The bottom of a frustrated band on an infinite sawtooth chain

The operator cᵢ† puts a particle on site i. H is the sum of h over all shifts of the site numbers by multiples of 2. Enclose the lowest one-particle energy E₀ for
  (a) h = (−2c₁†c₂ − c₁†c₃ + c₂†c₃ + h.c.) + 2c₁†c₁ − c₂†c₂
  (b) h = (c₁†c₂ + c₁†c₃ + 2c₂†c₃ + h.c.) − c₁†c₁ − c₂†c₂
  (c) h = (−2c₁†c₂ + c₁†c₃ − c₂†c₃ + h.c.) + 2c₁†c₁ + 2c₂†c₂
  (d) h = (2c₁†c₂ + c₁†c₃ + 2c₂†c₃ + h.c.)

Bounds are rounded outwards (lower ones down, upper ones up). Percentages come from the rounded numbers as printed.

(a) For amplitudes that gain a phase z = exp(ik) per cell, H becomes
  [2 − z − z⁻¹, −2 + z⁻¹]
  [−2 + z, −1]
Making every hopping negative can only lower E₀, as replacing ψ by |ψ| shows. The least ratio Hψ/ψ of any positive ψ is then a lower bound (Barta). With all hoppings negative and z = 1, (6, 7) goes to (−21, −25), so E₀ ≥ −25/7 ≥ −3.58.

With the true signs, and x = cos k in [−1, 1], the leading minors of H + 2.5 are
  −2x + 4.5 ≥ 2.5, least at x = 1
  x + 1.75 ≥ 0.75, least at x = −1
The last is never negative and the others are positive, so by Sylvester's criterion E₀ ≥ −2.5. But det(H + 2.4) = 1.2x + 1.16 is −0.04 at x = −1, so a level lies below −2.4.

Hence −2.5 ≤ E₀ ≤ −2.4, a gap of 3.4% of the upper bound's depth below the spectrum's mean (at 1/2). Numerically (uncertified) E₀ ≈ −2.4051, so the lower bound has 95% of the slack.

(b) Now H(z) is
  [−1 + z + z⁻¹, 1 + 2z⁻¹]
  [1 + 2z, −1]
With all hoppings negative and z = 1, (7, 5) goes to (−36, −26), so E₀ ≥ −26/5 = −5.2.

With the true signs, the leading minors of H + 3.5 are
  2x + 2.5 ≥ 0.5, least at x = −1
  x + 1.25 ≥ 0.25, least at x = −1
So E₀ ≥ −3.5. But det(H + 3.4) = 0.8x + 0.76 is −0.04 at x = −1, so a level lies below −3.4.

Hence −3.5 ≤ E₀ ≤ −3.4, a gap of 4.2% of the upper bound's depth below the spectrum's mean (at −1). Numerically E₀ ≈ −3.4142, so the lower bound has 86% of the slack.

(c) Now H(z) is
  [2 + z + z⁻¹, −2 − z⁻¹]
  [−2 − z, 2]
With all hoppings negative and z = 1, (7, 5) goes to (−15, −11), so E₀ ≥ −11/5 = −2.2.

With the true signs, the leading minors of H + 0.5 are
  2x + 2.5 ≥ 0.5, least at x = −1
  x + 1.25 ≥ 0.25, least at x = −1
So E₀ ≥ −0.5. But det(H + 0.4) = 0.8x + 0.76 is −0.04 at x = −1, so a level lies below −0.4.

Hence −0.5 ≤ E₀ ≤ −0.4, a gap of 4.2% of the upper bound's depth below the spectrum's mean (at 2). Numerically E₀ ≈ −0.4142, so the lower bound has 86% of the slack.

(d) Now H(z) is
  [z + z⁻¹, 2 + 2z⁻¹]
  [2 + 2z, 0]
With all hoppings negative and z = 1, (9, 7) goes to (−46, −36), so E₀ ≥ −36/7 ≥ −5.15.

With the true signs, the leading minors of H + 3.2 are
  2x + 3.2 ≥ 1.2, least at x = −1
  −1.6x + 2.24 ≥ 0.64, least at x = 1
So E₀ ≥ −3.2. But det(H + 3.1) = −1.8x + 1.61 is −0.19 at x = 1, so a level lies below −3.1.

Hence −3.2 ≤ E₀ ≤ −3.1, a gap of 3.2% of the upper bound's depth below the spectrum's mean (at 0). Numerically E₀ ≈ −3.1231, so the lower bound has 77% of the slack.